A Peierls distortion of the infinite-U Hubbard model on the triangular necklace at n = 2/3

Spin-½ electrons move on an infinite one-dimensional lattice with sites A, B, C, D, E and F in each cell, and the operators c are projected so that no site is doubly occupied. Each cell's bonds, with the far end's cell offset in brackets, are of three types:
  α (in triangles): A–B, A–C, D–E, D–F, with t = 1
  β (in triangles): B–C, E–F, with t = 1
  γ (backbone): A–D, D–A(1), with t = 0.5
Coordination numbers are 4 for A and D, and 2 for B, C, E and F.

  H = −Σ_bonds t T_ij,

with T_ij = Σ_σ (c†_iσ c_jσ + h.c.) and n_i = n_i↑ + n_i↓. There are n = 2/3 electrons per site, or 4 per cell, and e is the ground-state energy per site. A static distortion multiplies t by 1 + u on A–B and A–C, and by 1 − u on D–E and D–F, at an elastic cost Ku² per site, with |u| ≤ 1. For which K does the minimum of Φ = e(u) + Ku² provably lie at u ≠ 0, and where?

Bounds on e, Φ and |u| are rounded outwards (lower ones down, upper ones up), and the limits on K down; a tiny safety margin can shift even round values. Gaps come from the printed numbers.

Lower bounds come from Anderson's argument. In a symmetry-averaged state equivalent terms have equal means, so one cell of H − μ Σ n_i has the same mean as any cluster operator h with the same total coefficient for each type of term. That mean is at least the lowest level of h over all particle numbers, or the sum of these if several clusters share h. The equivalent sites are A ~ D and B ~ C ~ E ~ F. At u ≠ 0 only the symmetries that keep the distortion count, so some types split. The coefficients are optimized on the sites A0 B0 C0 D0 E0 (I) and A0 D0 E0 F0 A1 (II), and then on A0 B0 C0 D0 E0 F0 A1 B1 C1 D1, there with T_ij and S_i·S_j allowed on further pairs (S_i the spin at i), in 10 s a point. Sites are named by position, so B1 is site B of cell 1. Upper bounds are from matrix-product states of bond dimension up to 56. The gap between the two is given relative to the energy 0.6811 that the undistorted trial state gains over uncorrelated sites, filled at random. These have energy 0.

At u = 0, with sites numbered from 1 as listed, the coefficients on five sites, at μ = 0.865, round to
  h on I = −0.001(n_2 + n_3)/2.
  h on II = −4(T_23 + T_24)/2 − 2 T_34 − (T_12 + T_25)/2 − 0.072(n_1 + n_5)/2 − 1.658 n_2 − 3.459(n_3 + n_4)/2.
With 0, 1, 2, … electrons the lowest levels are about 0.000, −0.001, −0.001, −0.001, −0.001, −0.001 on I; 0.00, −5.73, −7.551, −7.555, −7.556, −5.19 on II. The proved minima give e ≥ [−0.0011 − 7.5557 + 0.865 × 4]/6 = −0.6828.

At u = 0.5, the coefficients on five sites, at μ = 0.861, round to
  h on I = −3(T_12 + T_13)/2 − T_23 − 0.527 T_14 − 0.814 n_1 − 1.722(n_2 + n_3)/2 − 0.074 n_4.
  h on II = −(T_23 + T_24)/2 − T_34 − 0.473(T_12 + T_25)/2 − 0.047(n_1 + n_5)/2 − 0.787 n_2 − 1.722(n_3 + n_4)/2.
The levels are about 0.00, −3.55, −4.503, −4.503, −4.503, −2.61 on I; 0.00, −2.22, −3.117, −3.124, −3.124, −2.56 on II. The proved minima give e ≥ [−4.5031 − 3.1240 + 0.861 × 4]/6 ≥ −0.6972.

The table's other lower bounds, including all those on 10 sites, come from separate certificates that are not shown. Unless stated otherwise, what follows uses the better lower bound in each row.
u | lower bound, 5 sites | lower bound, 10 sites | upper bound | gap
0 | −0.6828 | −0.6816 | −0.6811 | 0.073%
0.1 | −0.6887 | −0.6820 | – | –
0.2 | −0.6899 | −0.6827 | −0.6821 | 0.088%
0.3 | −0.6917 | −0.6840 | −0.6834 | 0.088%
0.4 | −0.6940 | −0.6859 | −0.6854 | 0.073%
0.5 | −0.6972 | −0.6888 | −0.6883 | 0.073%
0.6 | −0.7016 | −0.6927 | −0.6923 | 0.059%
0.8 | −0.7166 | −0.7071 | −0.7067 | 0.059%
1 | −0.7491 | −0.7390 | – | –

The lattice distorts if some trial state has Φ below the lower bound at u = 0:
  u = 0.2: (−0.6816 + 0.6821)/0.2² proves it for K < 0.012
  u = 0.3: (−0.6816 + 0.6834)/0.3² proves it for K < 0.020
  u = 0.4: (−0.6816 + 0.6854)/0.4² proves it for K < 0.023
  u = 0.5: (−0.6816 + 0.6883)/0.5² proves it for K < 0.026
  u = 0.6: (−0.6816 + 0.6923)/0.6² proves it for K < 0.029
  u = 0.8: (−0.6816 + 0.7067)/0.8² proves it for K < 0.039
So u ≠ 0 for every K < 0.039. The bound from five sites would reach K < 0.037. If the trial energy at u = 0 were exact, the limit would be 0.040.

A symmetry reverses u, and e is concave in u since H is linear in it. So between grid points e lies above the chords of the lower bounds. At K = 0.031 the best trial state has Φ ≤ −0.7067 + 0.031 × 0.8² ≤ −0.6868.
range of u | slope of the chord | Φ is at least | verdict
0 to 0.1 | −0.004 | −0.6818 | excluded
0.1 to 0.2 | −0.007 | −0.6817 | excluded
0.2 to 0.3 | −0.013 | −0.6815 | excluded
0.3 to 0.4 | −0.019 | −0.6813 | excluded
0.4 to 0.5 | −0.029 | −0.6811 | excluded
0.5 to 0.6 | −0.039 | −0.6816 | excluded
0.6 to 0.8 | −0.072 | −0.6873 | possible
0.8 to 1 | −0.1595 | −0.7080 | possible
Solving for the crossings, and rounding outwards, leaves 0.78 ≤ |u| ≤ 1.

At K = 0.022, u = 0.8 gives Φ ≤ −0.6926, which leaves 0.78 ≤ |u| ≤ 1. At K = 0.06, u = 0 gives Φ ≤ −0.6811, which leaves |u| ≤ 0.15. At K = 0.2, u = 0 gives Φ ≤ −0.6811, which leaves |u| ≤ 0.07.